Which excitation classes a density-matrix bound needs: dithioglyoxal (SCHCHS), (8e, 8o)

The model geometry is planar C2h, with these bond lengths in Å: C1–S1, C2–S2 1.62; C1–C2 1.46; C1–H1, C2–H2 1.10. Angles: S1–C1–C2 123°, H1–C1–C2 115°. Dihedral: S1–C1–C2–S2 180°. H is the Coulomb Hamiltonian of 8 electrons in the 8 natural orbitals of a ¹Ag CASSCF/cc-pVDZ solution, with 19 inner orbitals (9 ag, 1 bg, 1 au, 8 bu) kept full. This finite model is defined by its integrals in double precision, and its lower bounds say nothing about the continuum.

Orbitals (C2h labels; main atomic weights):
1 (bu): σ(C–S); S 3p 48%, C 2p 34%
2 (ag): σ(C–S); S 3p 54%, C 2p 34%
3 (au): π(C–S, C–C); C 2p 59%, S 3p 40%
4 (bg): π(C–S); S 3p 72%, C 2p 27%
5 (au): π*(C–S); S 3p 60%, C 2p 40%
6 (bg): π*(C–S, C–C); C 2p 72%, S 3p 27%
7 (bu): σ*(C–S); S 3p 45%, C 2p 21%, C 2s 18%
8 (ag): σ*(C–S); S 3p 39%, C 2p 30%

The determinant Φ with occupations |22220000⟩ lies at −871.9123 hartree. E is H's lowest singlet eigenvalue, in millihartree (mEh) from there, and −E will be called the correlation energy. If operators are sorted by whether each index is filled or empty in Φ, which classes tighten the lower bound?

Energy bounds are rounded outwards (lower ones down, upper ones up). The gaps and percentages that follow come from the printed numbers.

⟨H⟩ is linear in the one- and two-electron density matrices (the moments), so its minimum under conditions that every state obeys is a lower bound, here certified in interval arithmetic. The minimizing moments are called the optimum. With annihilators a, occupations n = a†a and their total N, ⟨B†B⟩ ≥ 0 for any linear combination B of monomials aa (D), a†a† (Q) or a†a (G). For aaa (T1) or a†aa (T2), the three-electron terms cancel in ⟨B†B + BB†⟩ ≥ 0. The moments are spin-invariant, and obey the sum rules ⟨X(N − 8)⟩ = ⟨XS_z⟩ = 0 for X = 1 or a†a.

Full CI (468 ¹Ag functions) gives a state Ψ with the leading weights |22220000⟩ 0.886, |22111100⟩ 0.030, |22202000⟩ 0.029, |22022000⟩ 0.0073, |22020200⟩ 0.0057, |11220011⟩ 0.0047 and occupations 1.976, 1.974, 1.926, 1.887, 0.123, 0.064, 0.025, 0.024. Ψ proves E ≤ −113.659 and is numerically exact, so a lower bound's gap to that is its own slack. DQG gives E ≥ −123.16 in 0.3 s, a gap of 9.501 mEh, or 8.4% of the correlation energy.

Write o for an annihilator on the filled orbitals 1, 2, 3 and 4, and v for one on the empty 5, 6, 7 and 8. The column Φ has ⟨B†B⟩, or ⟨B†B + BB†⟩, in Φ for a monomial B on distinct spin orbitals. Moments are uncertified. Barring one class of monomials from the B of DQG gives:
class | monomials | Φ | E ≥ without it | factor on the gap
oo (D) | C(8,2) = 28 | 1 | −126.97 | ×1.40
ov (D) | 8×8 = 64 | 0 | −124.98 | ×1.19
vv (D) | C(8,2) = 28 | 0 | −126.97 | ×1.40
o†o† (Q) | C(8,2) = 28 | 0 | −125.49 | ×1.25
o†v† (Q) | 8×8 = 64 | 0 | −124.02 | ×1.09
v†v† (Q) | C(8,2) = 28 | 1 | −125.48 | ×1.24
o†o (G) | 8×8 = 64 | 0 | −619 | ×53.2
o†v (G) | 8×8 = 64 | 0 | −447 | ×35.1
v†o (G) | 8×8 = 64 | 1 | −440 | ×34.3
v†v (G) | 8×8 = 64 | 0 | −629 | ×54.2

Without vv, the optimum violates D, for example on orbitals 3 [π(C–S, C–C)] and 6 [π*(C–S, C–C)]. Take B₁ = a₃↓a₃↑ and B₂ = a₆↓a₆↑.
rounded mean of | Ψ | optimum
B₁†B₁ = n₃↑n₃↓ | 0.941 | 0.944
B₂†B₂ = n₆↑n₆↓ | 0.011 | 0.010
B₁†B₂ = a†₃↑a†₃↓a₆↓a₆↑ | −0.079 | −0.120
In the last column the cross term's size exceeds the Cauchy–Schwarz limit √(0.944×0.010) = 0.097. For B = B₁ + 6B₂, ⟨B†B⟩ = 0.944 + 36×0.010 − 12×0.120 = −0.136, against 0.389 in Ψ.

Without o†o†, the optimum violates Q, for example on orbitals 2 [σ(C–S)], 4 [π(C–S)] and 5 [π*(C–S)]. Take B₁ = a†₅↑a†₅↓, B₂ = a†₄↑a†₄↓ and B₃ = a†₂↑a†₂↓.
rounded mean of | Ψ | optimum
B₁†B₁ = (1−n₅↑)(1−n₅↓) = 1 − n₅↑ − n₅↓ + n₅↑n₅↓ | 0.916 | 0.913
B₂†B₂ = (1−n₄↑)(1−n₄↓) = 1 − n₄↑ − n₄↓ + n₄↑n₄↓ | 0.035 | 0.045
B₃†B₃ = (1−n₂↑)(1−n₂↓) = 1 − n₂↑ − n₂↓ + n₂↑n₂↓ | 0.003 | 0.001
B₁†B₂ = a₅↓a₅↑a†₄↑a†₄↓ = a†₄↑a†₄↓a₅↓a₅↑ | −0.167 | −0.205
B₁†B₃ = a₅↓a₅↑a†₂↑a†₂↓ = a†₂↑a†₂↓a₅↓a₅↑ | −0.007 | −0.001
B₂†B₃ = a₄↓a₄↑a†₂↑a†₂↓ = a†₂↑a†₂↓a₄↓a₄↑ | 0.002 | −0.009
For B = B₁ + 4B₂ + 4B₃, the last column gives ⟨B†B⟩ = 0.913 + 16×0.045 + 16×0.001 − 8×0.205 − 8×0.001 − 32×0.009 = −0.287, against 0.196 in Ψ.

Without v†v, the optimum violates G, for example on orbitals 3 [π(C–S, C–C)], 4 [π(C–S)], 5 [π*(C–S)], 6 [π*(C–S, C–C)] and 7, 8 [σ*(C–S)]. Take B₁ = a†₄↑a₃↑, B₂ = a†₈↓a₇↓ and B₃ = a†₅↑a₆↑.
rounded mean of | Ψ | optimum
B₁†B₁ = n₃↑(1−n₄↑) = n₃↑ − n₃↑n₄↑ | 0.054 | 0.402
B₂†B₂ = n₇↓(1−n₈↓) = n₇↓ − n₇↓n₈↓ | 0.013 | 0.351
B₃†B₃ = (1−n₅↑)n₆↑ = n₆↑ − n₅↑n₆↑ | 0.030 | 0.261
B₁†B₂ = a†₃↑a₄↑a†₈↓a₇↓ = a†₃↑a†₈↓a₇↓a₄↑ | 0.002 | 0.266
B₁†B₃ = a†₃↑a₄↑a†₅↑a₆↑ = a†₃↑a†₅↑a₆↑a₄↑ | 0.020 | 0.315
B₂†B₃ = a†₇↓a₈↓a†₅↑a₆↑ = a†₅↑a†₇↓a₈↓a₆↑ | 0.002 | −0.298
For B = B₁ − B₂ − B₃, the last column gives ⟨B†B⟩ = 0.402 + 0.351 + 0.261 − 2×0.266 − 2×0.315 − 2×0.298 = −0.744, against 0.057 in Ψ.

Now add one three-index class to DQG. An eigenvalue is the least value of a condition's mean square over B with coefficients of norm 1, here at the DQG optimum (– if above −10⁻⁵).
class | monomials | Φ | eigenvalue | E ≥ | gap closed
ooo (T1) | C(8,3) = 56 | 1 | – | −123.16 | 0%
oov (T1) | C(8,2)×8 = 224 | 0 | −0.0064 | −120.28 | 30%
ovv (T1) | 8×C(8,2) = 224 | 0 | −0.0075 | −120.74 | 25%
vvv (T1) | C(8,3) = 56 | 1 | – | −123.16 | 0%
o†oo (T2) | 8×C(8,2) = 224 | 0 | – | −123.16 | 0%
o†ov (T2) | 8×8×8 = 512 | 0 | −0.0082 | −120.96 | 23%
o†vv (T2) | 8×C(8,2) = 224 | 1 | – | −123.16 | 0%
v†oo (T2) | 8×C(8,2) = 224 | 1 | – | −123.16 | 0%
v†ov (T2) | 8×8×8 = 512 | 0 | −0.0069 | −120.77 | 25%
v†vv (T2) | 8×C(8,2) = 224 | 0 | −0.00024 | −123.16 | 0%

Within oov, the DQG optimum violates T1, for example on orbitals 1, 2 [σ(C–S)], 4 [π(C–S)] and 7, 8 [σ*(C–S)]. Take B₁ = a₇↑a₄↑a₂↑ and B₂ = a₈↑a₄↑a₁↑ (braces are anticommutators).
rounded mean of | Ψ | DQG
{B₁†, B₁} = n₂↑n₄↑n₇↑ + (1−n₂↑)(1−n₄↑)(1−n₇↑) = 1 − n₂↑ − n₄↑ − n₇↑ + n₂↑n₄↑ + n₂↑n₇↑ + n₄↑n₇↑ | 0.0065 | 0.0035
{B₂†, B₂} = n₁↑n₄↑n₈↑ + (1−n₁↑)(1−n₄↑)(1−n₈↑) | 0.0067 | 0.0018
{B₁†, B₂} = [n₄↑ + (1−n₄↑)]a†₂↑a†₇↑a₈↑a₁↑ = a†₂↑a†₇↑a₈↑a₁↑ | 0.0062 | 0.0052
In the last column the cross term's size exceeds the Cauchy–Schwarz limit √(0.0035×0.0018) = 0.0025. For B = B₁ − B₂, ⟨B†B + BB†⟩ = 0.0035 + 0.0018 − 2×0.0052 = −0.0051, against 0.0008 in Ψ. Alone, this 2×2 block gives E ≥ −123.03, closing 1.4% of the gap.

Two classes in the same B also bring their cross terms. The best six of the 21 pairs within T1 or T2:
pair | their separate shares | E ≥ | gap closed
oov with ovv | 30% and 25% | −117.86 | 56%
o†ov with v†ov | 23% and 25% | −118.37 | 50%
o†oo with v†ov | 0% and 25% | −118.46 | 49%
o†ov with v†vv | 23% and 0% | −118.52 | 49%
o†vv with v†ov | 0% and 25% | −119.23 | 41%
oov with vvv | 30% and 0% | −119.50 | 39%

Across oov and ovv, the DQG optimum violates T1, for example on orbitals 1 [σ(C–S)], 3 [π(C–S, C–C)], 4 [π(C–S)], 5 [π*(C–S)], 6 [π*(C–S, C–C)] and 8 [σ*(C–S)]. Take B₁ = a₈↓a₆↑a₄↑, B₂ = a₅↑a₄↑a₁↓ and B₃ = a₆↑a₃↑a₁↓.
rounded mean of | Ψ | DQG
{B₁†, B₁} = n₄↑n₆↑n₈↓ + (1−n₄↑)(1−n₆↑)(1−n₈↓) = 1 − n₄↑ − n₆↑ − n₈↓ + n₄↑n₆↑ + n₄↑n₈↓ + n₆↑n₈↓ | 0.03864 | 0.05151
{B₂†, B₂} = n₁↓n₄↑n₅↑ + (1−n₁↓)(1−n₄↑)(1−n₅↑) | 0.02130 | 0.01755
{B₃†, B₃} = n₁↓n₃↑n₆↑ + (1−n₁↓)(1−n₃↑)(1−n₆↑) | 0.01635 | 0.01018
{B₁†, B₂} = −[n₄↑ + (1−n₄↑)]a†₆↑a†₈↓a₅↑a₁↓ = −a†₆↑a†₈↓a₅↑a₁↓ | −0.00063 | −0.00538
{B₁†, B₃} = −[n₆↑ + (1−n₆↑)]a†₄↑a†₈↓a₃↑a₁↓ = −a†₄↑a†₈↓a₃↑a₁↓ | −0.00059 | 0.00356
{B₂†, B₃} = [n₁↓ + (1−n₁↓)]a†₄↑a†₅↑a₆↑a₃↑ = a†₄↑a†₅↑a₆↑a₃↑ | 0.01676 | 0.01312
For B = B₁ + 4B₂ − 5B₃, the last column gives ⟨B†B + BB†⟩ = 0.05151 + 16×0.01755 + 25×0.01018 − 8×0.00538 − 10×0.00356 − 40×0.01312 = −0.01663, against 0.11865 in Ψ. Alone, this 3×3 block gains next to nothing.

Across o†ov and v†ov, the DQG optimum violates T2, for example on orbitals 1 [σ(C–S)], 3 [π(C–S, C–C)], 4 [π(C–S)], 5 [π*(C–S)], 6 [π*(C–S, C–C)] and 8 [σ*(C–S)]. Take B₁ = a†₈↓a₅↑a₄↑, B₂ = a†₈↓a₆↑a₃↑ and B₃ = a†₁↓a₅↑a₃↑.
rounded mean of | Ψ | DQG
{B₁†, B₁} = n₄↑n₅↑(1−n₈↓) + (1−n₄↑)(1−n₅↑)n₈↓ = n₈↓ + n₄↑n₅↑ − n₄↑n₈↓ − n₅↑n₈↓ | 0.0209 | 0.0177
{B₂†, B₂} = n₃↑n₆↑(1−n₈↓) + (1−n₃↑)(1−n₆↑)n₈↓ | 0.0165 | 0.0097
{B₃†, B₃} = (1−n₁↓)n₃↑n₅↑ + n₁↓(1−n₃↑)(1−n₅↑) | 0.0141 | 0.0087
{B₁†, B₂} = [(1−n₈↓) + n₈↓]a†₄↑a†₅↑a₆↑a₃↑ = a†₄↑a†₅↑a₆↑a₃↑ | 0.0168 | 0.0131
{B₁†, B₃} = [n₅↑ + (1−n₅↑)]a†₁↓a†₄↑a₈↓a₃↑ = a†₁↓a†₄↑a₈↓a₃↑ | 0.0004 | 0.0015
{B₂†, B₃} = [n₃↑ + (1−n₃↑)]a†₁↓a†₆↑a₈↓a₅↑ = a†₁↓a†₆↑a₈↓a₅↑ | 0.0005 | −0.0026
For B = 2B₁ − 3B₂ − B₃, the last column gives ⟨B†B + BB†⟩ = 4×0.0177 + 9×0.0097 + 0.0087 − 12×0.0131 − 4×0.0015 − 6×0.0026 = −0.0120, against 0.0460 in Ψ. Alone, this 3×3 block gives E ≥ −123.14, closing 0.2% of the gap.

From the best pair, classes are added according to the eigenvalue that they expose at the last optimum.
added | eigenvalue | spin-adapted operators | E ≥ | gap over −E | DQG gap closed | seconds
oov, ovv | −0.0084 | 176 | −117.86 | 3.7% | 56% | 0.4
ooo | −0.0017 | 200 | −116.77 | 2.7% | 67% | 0.7
vvv | −0.00080 | 224 | −116.41 | 2.4% | 71% | 0.7
o†vv, v†ov | −0.0025 | 504 | −116.27 | 2.3% | 73% | 0.9
o†oo | −0.0010 | 592 | −115.511 | 1.6% | 81% | 1.3
o†ov | −0.00067 | 784 | −115.065 | 1.2% | 85% | 2.3
v†vv | −0.00037 | 872 | −114.540 | 0.78% | 91% | 2.8
v†oo | −0.00022 | 960 | −114.058 | 0.35% | 96% | 3.1

With 18% of the operators, oov and ovv bring 58% of what all of T1 and T2 bring.